¹⁹⁸Pb in the i13/2–p3/2–f5/2–p1/2 shell model with pairing and quadrupole forces

¹⁹⁸Pb is modelled as 16 neutrons outside an inert ¹⁸²Pb core, in the finite basis of the orbits 0i13/2, 2p3/2, 1f5/2 and 2p1/2 at ε = 0, 0.7, 1 and 1.6 MeV. They interact only through pairing of time-reversed states, with G = 0.12 MeV (so that a J = 0 pair in one orbit gains (j + ½)G), and the force −0.012 MeV·(r₁r₂/b²)² P₂(cos θ₁₂) between distinct nucleons, for oscillator orbitals of length b. Bound the ground-state energy E, the lowest of 262,147 levels.

Bounds are rounded outwards (lower ones down, upper ones up). Gaps come from the printed numbers, and each set of other percentages is rounded to sum to 100%, counting any unlisted rest.

Some diagonal elements of the interaction V, in MeV:
i13/2–i13/2, J = 0, 2, 4, 6, 8, 10, 12: −1.01, −0.14, −0.07, 0.004, 0.07, 0.08, −0.01
i13/2–p3/2, J = 5…8: −0.07, 0.04, 0.07, −0.05
i13/2–f5/2, J = 4…9: −0.10, −0.02, 0.04, 0.07, 0.04, −0.07
p3/2–p3/2, J = 0, 2: −0.34, 0.06
p3/2–f5/2, J = 1…4: −0.07, −0.005, 0.08, −0.02
f5/2–f5/2, J = 0, 2, 4: −0.48, −0.01, 0.06
Between J = 0 pairs in i13/2, p3/2, f5/2, p1/2, V ≈ [−1.01, −0.45, −0.55, −0.32; −0.45, −0.34, −0.32, −0.31; −0.55, −0.32, −0.48, −0.36; −0.32, −0.31, −0.36, −0.12].

Average over all determinants of (i13/2)¹⁴ (p3/2)². Pair counts times means of the unrounded V are 91·0.00355 for i13/2–i13/2 and 1·(−0.00620) for p3/2–p3/2, with a mean of 0 for the other 28 pairs. With Σε = 1.4, this centroid gives E ≤ 1.72.

H is the sum over 120 pairs of V + (ε₁ + ε₂)/15, whose lowest eigenvalues are at least −1.714 (J = 0⁺), −0.155 (J = 0⁺), −0.137 (J = 2⁺), −0.074 (J = 4⁺), −0.057 (J = 2⁺), −0.049 (J = 5⁻) and −0.037 (J = 4⁻). So E ≥ 120·(−1.714) ≥ −205.68. By Yang's bound one pair state holds at most 16·12/(2·26) = 48/13 pairs, so filling the multiplets gives E ≥ (48/13)·(−1.714) + (48/13)·(−0.155) + (240/13)·(−0.137) + (432/13)·(−0.074) + (240/13)·(−0.057) + (528/13)·(−0.049) + (24/13)·(−0.037) ≥ −15.00.

Minimizing ⟨H⟩ over two-body density matrices that obey necessary conditions gives a lower bound. Coupled to good angular momentum, the matrix has 67 entries. D, Q and G require ⟨O†O⟩ ≥ 0 for O = aa, a†a† and a†a, and T1 and T2 require ⟨O†O + OO†⟩ ≥ 0 for a†a†a† and a†a†a, in blocks labelled by the rank and parity of O. Where a row's optimum clearly violates a block not yet imposed, one is named.
conditions | blocks, largest size | E ≥ | gap | violated eigenvalue | time
D | 15, 6 | −205.63 | 10064% | G(1⁺): −9.4 | 30 ms
DQ | 30, 6 | −73.20 | 3573% | G(1⁺): −4.1 | 60 ms
DG | 35, 9 | −1.50 | 58% | Q(2⁺): −0.25 | 80 ms
DQG | 50, 9 | −0.88 | 27% | T2(5/2⁻): −0.21 | 0.1 s
+T1 | 80, 16 | −0.77 | 22% | T2(7/2⁻): −0.077 | 0.2 s
+T2 | 115, 50 | −0.44 | 5.9% | – | 1 s
From above, Hartree–Fock (0.2 s) gives 1.59, seniority 0 (23 states, 20 ms) gives −0.23 and diagonalization in the better parity sector (131,161 states, 18 s) gives −0.32. So −0.44 ≤ E ≤ −0.32 MeV, with the lower bound from the +T2 row, whose own certificate isn't printed. Gaps to that upper bound are shares of 2.04 MeV, the trial state's gain below the centroid.

In the trial state, the DQG certificate's squares make up its gap of 0.56 MeV (Q 57%, G 32%, D 11%). Of its 20 G blocks, these matter most. Listed, from unrounded values, are the lowest eigenvalue at the DQ optimum, the MeV lost if the block is dropped, its squares' value in the trial state, and the main transitions in its leading square.
block | eigenvalue | loss | value | transitions
(1⁺) | −4.07 | 1.1 | 0.01 | 69% i13/2→i13/2, 18% f5/2→f5/2, 10% p3/2→p3/2
(3⁺) | −3.87 | 0.29 | 0.01 | 99% i13/2→i13/2
(5⁻) | −3.06 | 0.11 | 0.03 | 61% p3/2→i13/2, 23% f5/2→i13/2, 13% i13/2→p3/2
(5⁺) | −3.69 | 0.081 | 0.01 | 100% i13/2→i13/2
(6⁻) | −3.21 | 0.076 | 0.03 | 74% p1/2→i13/2, 18% p3/2→i13/2
(4⁻) | −3.06 | 0.034 | 0.01 | 88% f5/2→i13/2, 12% i13/2→f5/2
(2⁺) | −3.87 | 0.031 | 0.04 | 41% p1/2→p3/2, 32% p1/2→f5/2, 11% p3/2→p1/2
(7⁺) | −2.55 | 0.015 | 0.004 | 100% i13/2→i13/2

The orbits' occupations (uncertified), and the number of pairs in the fullest J = 0 state, with I the total spin:
optimum | i13/2 | p3/2 | f5/2 | p1/2 | pairs | ⟨I²⟩
DQ | 9.53 | 2.25 | 3.24 | 0.98 | 45.20 | −1994.6
DQG | 11.07 | 2.12 | 2.35 | 0.46 | 2.90 | 0.0
+T1 | 11.30 | 2.12 | 2.20 | 0.37 | 2.94 | 0.02
+T2 | 11.70 | 2.02 | 1.99 | 0.28 | 2.78 | 0.8
Hartree–Fock | 14.00 | 2.00 | 0.002 | 0.003 | 1.00 | 3.0
seniority 0 | 11.92 | 2.00 | 1.83 | 0.25 | 2.80 | 0
diagonalization | 11.78 | 2.03 | 1.93 | 0.27 | 2.80 | 0

With ⟨H⟩ ≤ −0.32 added, the last rung proves that the lowest state has, on average, 10.86 to 12.49 nucleons in i13/2, 1.38 to 2.70 in p3/2, 1.25 to 2.73 in f5/2 and 0.07 to 0.61 in p1/2. So i13/2 holds at least 1.51 fewer than the 14 of simple filling.